Thermal magnetization of the spin-½ Heisenberg ferromagnet in a field on the chain at T = 4

The infinite chain has a site at each integer. Bonds join sites that differ by 1. Each site has Pauli matrices σ = (X, Y, Z), and H is the sum of −σᵢ·σⱼ over bonds and −4 Zᵢ over sites. Bound ⟨Z₁⟩, where spin 1 is on the site at 0, in any equilibrium state at temperature T = 4 that has all of H's symmetries.

Bounds are rounded outwards (lower ones down, upper ones up), unless marked "about". Gaps come from the printed numbers.

In equilibrium no local operator a can lower the free energy, which gives the energy–entropy balance ⟨a†[H,a]⟩/T ≥ ⟨a†a⟩ ln(⟨a†a⟩/⟨aa†⟩). The right side is convex, and so at least its tangent (1 + t)⟨a†a⟩ − c⟨aa†⟩ whenever c ≥ eᵗ.

Let spins 2, 3 and 4 be those at positions 1, −1 and 2. Then [H, X₁] = 2iZ₁Y₂ + 2iZ₁Y₃ − 2iY₁Z₂ − 2iY₁Z₃ − 8iY₁ and [H, Z₁] = 2iY₁X₂ + 2iY₁X₃ − 2iX₁Y₂ − 2iX₁Y₃, and so on. Symmetry, with complex conjugation, reduces the averages needed below to m₁ = ⟨Z₁⟩, m₂ = ⟨Z₁Z₂⟩, m₃ = ⟨X₁X₂⟩, m₄ = ⟨X₁X₂Z₃⟩, m₅ = ⟨X₂X₃⟩, m₆ = ⟨Z₂Z₃⟩, m₇ = ⟨Z₁Z₂Z₃⟩ and m₈ = ⟨Z₁X₂X₃⟩. Each inequality is scaled to whole numbers.

For a lower bound:
a = Z₂ + Z₁ + Z₁Z₂ has ⟨a†a⟩ = 3 + 4m₁ + 2m₂, ⟨aa†⟩ = 3 + 4m₁ + 2m₂ and ⟨a†[H,a]⟩ = 16m₃ + 16m₄, and with t = 0, c = 1 gives m₃ + m₄ ≥ 0.
a = Z₂ + iX₁Y₂ − iY₁X₂ − Z₁ has ⟨a†a⟩ = 4 − 4m₂ + 8m₃, ⟨aa†⟩ = 4 − 4m₂ − 8m₃ and ⟨a†[H,a]⟩ = 16 − 8m₂ + 48m₃ + 16m₅ − 8m₆, and with t = 3/2, c = 9/2 gives 6 − 5m₂ − 22m₃ + 2m₅ − m₆ ≥ 0.
a = X₁X₂ + iX₁Y₂ + iY₁X₂ − Y₁Y₂ has ⟨a†a⟩ = 4 − 8m₁ + 4m₂, ⟨aa†⟩ = 4 + 8m₁ + 4m₂ and ⟨a†[H,a]⟩ = −64 + 112m₁ − 48m₂ + 16m₃ − 16m₄ + 16m₆ − 16m₇, and with t = −2, c = 1/7 gives −20 + 37m₁ − 13m₂ + 7m₃ − 7m₄ + 7m₆ − 7m₇ ≥ 0.
a = X₂ + iY₂ + Z₁X₂ + iZ₁Y₂ has ⟨a†a⟩ = 4 − 4m₂, ⟨aa†⟩ = 4 + 8m₁ + 4m₂ and ⟨a†[H,a]⟩ = −40 − 8m₁ + 48m₂ + 32m₃ − 8m₆ + 8m₇, and with t = −2, c = 1/7 gives −19 − 3m₁ + 30m₂ + 28m₃ − 7m₆ + 7m₇ ≥ 0.
The positive operator (1 − Z₃)(1 − Z₁Z₂) gives 1 − m₁ − m₂ + m₇ ≥ 0.
Added with weights 82, 19, 12, 9, 20, these make −277 + 397m₁ − m₂ − 2m₄ + 38m₅ + 2m₆ − m₇ ≥ 0. As no m exceeds 1 in size, m₁ ≥ 233/397, about 0.587.

For an upper bound:
a = 1 − Z₂ − Z₁ + Z₁Z₂ has ⟨a†a⟩ = 4 − 8m₁ + 4m₂, ⟨aa†⟩ = 4 − 8m₁ + 4m₂ and ⟨a†[H,a]⟩ = 16m₃ − 16m₄, and with t = 2, c = 15/2 gives 9 − 18m₁ + 9m₂ + 2m₃ − 2m₄ ≥ 0.
a = Z₂ + iX₁Y₂ − iY₁X₂ − Z₁ has ⟨a†a⟩ = 4 − 4m₂ + 8m₃, ⟨aa†⟩ = 4 − 4m₂ − 8m₃ and ⟨a†[H,a]⟩ = 16 − 8m₂ + 48m₃ + 16m₅ − 8m₆, and with t = 2, c = 15/2 gives 11 − 10m₂ − 36m₃ + 2m₅ − m₆ ≥ 0.
a = X₂ − iY₂ + X₁ − iY₁ has ⟨a†a⟩ = 4 + 4m₁ + 4m₃, ⟨aa†⟩ = 4 − 4m₁ + 4m₃ and ⟨a†[H,a]⟩ = 32 + 40m₁ + 8m₂ + 40m₃ + 8m₄ − 8m₈, and with t = 2, c = 15/2 gives 13 − 16m₁ + m₂ + 14m₃ + m₄ − m₈ ≥ 0.
The positive operator (1 − Z₁)(1 − X₂X₃) gives 1 − m₁ − m₅ + m₈ ≥ 0.
The positive operator (1 − Z₃)(1 − Z₂) gives 1 − 2m₁ + m₆ ≥ 0.
Added with weights 6, 5, 12, 10, 5, these make 280 − 320m₁ + 16m₂ − 2m₈ ≥ 0. As no m exceeds 1 in size, m₁ ≤ 149/160, about 0.931.

Imposing this for every a on k connected sites, at 12 equally spaced t up to ±2.75, with stationarity and positive density matrices on k + 1 sites, is a semidefinite program. Gaps are relative to a 14-site cluster's uncertified 0.87.
k | shapes of k sites | unknown averages | m₁ ≥ | m₁ ≤ | gap | time
1 | 1 | 3 | 0.451 | 0.909 | 53% | 0.3 s
2 | 1 | 8 | 0.816 | 0.895 | 9.1% | 0.1 s
3 | 1 | 23 | 0.846 | 0.880 | 3.9% | 0.9 s
4 | 1 | 71 | 0.854 | 0.876 | 2.5% | 55 s

At k = 3, the range is [−1.000, 1.000] without the balance inequalities, [0.846, 1.000] with only the negative t, [0.514, 0.880] with only the positive t, and [0.839, 0.885] with four t up to ±2.25. Leaving out stationarity changes neither end by as much as 0.001. At other temperatures, with the t spaced to suit, it is [0.266, 0.280] at T = 16, [0.525, 0.561] at T = 8, [0.983, 0.992] at T = 2 and [0.999, 1.000] at T = 1.